Order of two Bloch levels at k = (1, 0, 0) in a body-centred tetragonal lattice with space group I4̄

A particle in the infinite continuum has H = −∇² + V, with

V = 1.5 C₁ − 1.5 C₂
C₁ = cos x sin z − cos y sin z
C₂ = cos(2x − y) cos z + cos(x + 2y) cos z

The coordinates are the phases bᵢ·r of the conventional cell's reciprocal basis, so ∇² = ∂x² + ∂y² + 1.5∂z², with energies in units of ħ²b₁²/2m. Reciprocal vectors G = (h, j, l) have integer entries with h + j + l even, and |G|² = h² + j² + 1.5l².

At Bloch vector k = (1, 0, 0), sector A is odd under (x, y, z) → (−y, x, −z). Sector B is even under (−y, x, −z). Bound their lowest levels, E_A and E_B, and Δ = E_B − E_A.

Bounds are rounded outwards (lower ones down, upper ones up). Percentages and bounds on Δ come from the printed numbers.

Term by term V ≥ −(1.5×2 + 1.5×2) = −6, and subdividing the cell proves V ≥ v = −3.5.

Sector A has symmetrized waves of kinetic energy 1, 1.5, 3.5, …, of which ten are needed.

function | kinetic energy t | mean square
f₁ = cos x − cos y | 1 | 1
f₂ = sin z | 1.5 | 1/2
f₃ = sin x sin y cos z | 3.5 | 1/8
f₄ = cos x cos y sin z | 3.5 | 1/8
f₅ = cos 2x cos z − cos 2y cos z | 5.5 | 1/2
f₆ = cos 2x sin z + cos 2y sin z | 5.5 | 1/2
f₇ = cos x cos 2z − cos y cos 2z | 7 | 1/2
f₈ = sin 2x sin 2y cos z | 9.5 | 1/8
f₉ = cos(2x − y) sin 2z + cos(x + 2y) sin 2z | 11 | 1/2
f₁₀ = cos(3x − y) cos z − cos(x + 3y) cos z | 11.5 | 1/2

C₁f₁ = f₂ − 2 f₄ + (1/2) f₆
C₂f₁ = f₃ − (1/2) f₅ − f₈ + (1/2) f₁₀
Vf₁ = 1.5 f₂ − 1.5 f₃ − 3 f₄ + 0.75 f₅ + 0.75 f₆ + 1.5 f₈ − 0.75 f₁₀
C₁f₂ = (1/2) f₁ − (1/2) f₇
C₂f₂ = (1/2) f₉
Vf₂ = 0.75 f₁ − 0.75 f₇ − 0.75 f₉

So f₁ has energy θ = 1, and squared couplings (after normalization) w₂ = 1.5²/2 = 1.125, w₃ = 1.5²/8 = 0.28125, w₄ = 3²/8 = 1.125, w₅ = 0.75²/2 = 0.28125, w₆ = 0.75²/2 = 0.28125, w₈ = 1.5²/8 = 0.28125 and w₁₀ = 0.75²/2 = 0.28125. Orthogonal to f₁ and f₂, H ≥ t + v ≥ 3.5 − 3.5 = 0. So E = −1.06 is a lower bound if the Schur complement of H − E on f₁ and f₂ is nonnegative. Each other function lowers that by at most the product of its couplings over t + v − E, which leaves [[a, b], [b, c]], with
a = 2.06 − 1.40625/1.06 − 0.5625/3.06 − 0.28125/7.06 − 0.28125/9.06 ≥ 0.478
c = 1.28 − 0.28125/4.56 − 0.28125/8.56 ≥ 1.185
b = 0.75
As a > 0 and ac ≥ b², E_A ≥ −1.06. From above, f₁ + u f₂ has energy (1 + 1.5 u + 0.75 u²)/(1 + 0.5 u²), and u = −1.1 gives E_A ≤ 0.17.

Sector B starts at t = 1, 1.5, 3.5, …, of which 16 are needed.

function | t | mean square
g₁ = cos x + cos y | 1 | 1
g₂ = cos x cos y cos z | 3.5 | 1/8
g₃ = cos(2x + y) + cos(x − 2y) | 5 | 1
g₄ = cos 2x cos z + cos 2y cos z | 5.5 | 1/2
g₅ = cos 2x sin z − cos 2y sin z | 5.5 | 1/2
g₆ = cos x cos 2z + cos y cos 2z | 7 | 1/2
g₇ = cos x sin 2z − cos y sin 2z | 7 | 1/2
g₈ = cos 3x + cos 3y | 9 | 1
g₉ = cos 2x cos 2y cos z | 9.5 | 1/8
g₁₀ = cos(2x + y) cos 2z + cos(x − 2y) cos 2z | 11 | 1/2
g₁₁ = cos(2x + y) sin 2z − cos(x − 2y) sin 2z | 11 | 1/2
g₁₂ = cos(2x − y) sin 2z − cos(x + 2y) sin 2z | 11 | 1/2
g₁₃ = cos(3x − y) cos z + cos(x + 3y) cos z | 11.5 | 1/2
g₁₄ = cos(3x − 2y) + cos(2x + 3y) | 13 | 1
g₁₅ = cos 3x cos 2z + cos 3y cos 2z | 15 | 1/2
g₁₆ = cos(3x − 2y) cos 2z + cos(2x + 3y) cos 2z | 19 | 1/2

C₁g₁ = (1/2) g₅
C₂g₁ = g₂ + (1/2) g₄ + g₉ + (1/2) g₁₃
Vg₁ = −1.5 g₂ − 0.75 g₄ + 0.75 g₅ − 1.5 g₉ − 0.75 g₁₃
C₁g₂ = −(1/4) g₇ + (1/8) g₁₁ + (1/8) g₁₂
C₂g₂ = (1/8) g₁ + (1/8) g₃ + (1/8) g₆ + (1/8) g₈ + (1/8) g₁₀ + (1/8) g₁₄ + (1/8) g₁₅ + (1/8) g₁₆
Vg₂ = −0.1875 g₁ − 0.1875 g₃ − 0.1875 g₆ − 0.375 g₇ − 0.1875 g₈ − 0.1875 g₁₀ + 0.1875 g₁₁ + 0.1875 g₁₂ − 0.1875 g₁₄ − 0.1875 g₁₅ − 0.1875 g₁₆

Here θ = 1, and w₂ = 1.5²/8 = 0.28125, w₄ = 0.75²/2 = 0.28125, w₅ = 0.75²/2 = 0.28125, w₉ = 1.5²/8 = 0.28125 and w₁₃ = 0.75²/2 = 0.28125. Keeping g₁ and g₂, with E = −2.01 below 1.5 − 3.5:
a = 3.01 − 0.5625/4.01 − 0.28125/8.01 − 0.28125/10.01 ≥ 2.806
c = 0.68875 − (9/256)/3.51 − (45/512)/5.51 − (9/256)/7.51 − (27/512)/9.51 − (9/256)/11.51 − (9/512)/13.51 − (9/512)/17.51 ≥ 0.647
b = −0.1875
As a > 0 and ac ≥ b², E_B ≥ −2.01. From above, g₁ + u g₂ has energy (1 − 0.375 u + 0.4375 u²)/(1 + 0.125 u²), and u = 0.58 gives E_B ≤ 0.90.

So far −2.18 ≤ Δ ≤ 1.96, which leaves the order open. Now let P project on a sector's n functions of least kinetic energy, listed above or not. Ritz's upper bound ignores the rest. Schur's lower bound keeps the couplings to them, but lowers V to −3.5 among them. Aronszajn's lowers W = V + 3.5 ≥ 0 to WP(PWP)⁻¹PW, and also bounds the second level, which Temple's inequality needs.

sector | n | Ritz (upper) | Schur | Aronszajn | Temple | (upper − best lower)/splitting | time
A | 1 | 1.00 | −2.43 | −2.05 | no bound | 315% | 5 ms
A | 4 | −0.09 | −0.42 | −0.38 | −0.99 | 30% | 5 ms
A | 10 | −0.208 | −0.291 | −0.286 | −0.511 | 8.1% | 6 ms
A | 23 | −0.2647 | −0.2698 | −0.2696 | −0.2966 | 0.51% | 7 ms
A | 54 | −0.268682 | −0.268769 | −0.268768 | −0.269724 | 0.0089% | 13 ms
A | 122 | −0.26875909 | −0.26875951 | −0.26875951 | −0.26876754 | 4.3×10⁻⁵% | 40 ms
B | 1 | 1.00 | −2.01 | −2.01 | no bound | 311% | 4 ms
B | 4 | 0.90 | 0.23 | 0.47 | no bound | 44% | 5 ms
B | 10 | 0.767 | 0.666 | 0.671 | −1.925 | 9.9% | 6 ms
B | 23 | 0.7021 | 0.6993 | 0.6994 | 0.5795 | 0.28% | 7 ms
B | 54 | 0.69999 | 0.69985 | 0.69985 | 0.69018 | 0.014% | 13 ms
B | 122 | 0.69986700 | 0.69986661 | 0.69986661 | 0.69981596 | 4.0×10⁻⁵% | 37 ms

Hence 0.96862570 ≤ Δ ≤ 0.96862651, and A is lower. Among all the levels at this k (uncertified), E_A is band 1 and E_B is band 4.

First-order perturbation theory gives Δ = 0, missing the splitting. Second order gives 1 − 1.125/0.5 − 1.40625/2.5 − 0.5625/4.5 − 0.28125/8.5 − 0.28125/10.5 ≈ −1.9974 for A, which is provably too low, by about 178% of |Δ|. For B it gives 1 − 0.28125/2.5 − 0.5625/4.5 − 0.28125/8.5 − 0.28125/10.5 ≈ 0.7026, which is provably too high, by about 0.28% of |Δ|.

Against E_B ≈ 0.6999, at n = 10 the Ritz value, 0.7663, is 0.0664 too high and the Schur bound, 0.6662, is 0.0337 too low. The omitted part of the state has mean kinetic energy 10 and mean potential −0.5 (uncertified), where the bound assumes −3.5. Giving every omitted function the least of their kinetic energies, 9, makes the Schur bound 0.6362, which multiplies its error by 1.9. Using the floor −6 instead makes the Schur bound 0.5958, which multiplies its error by 3.1.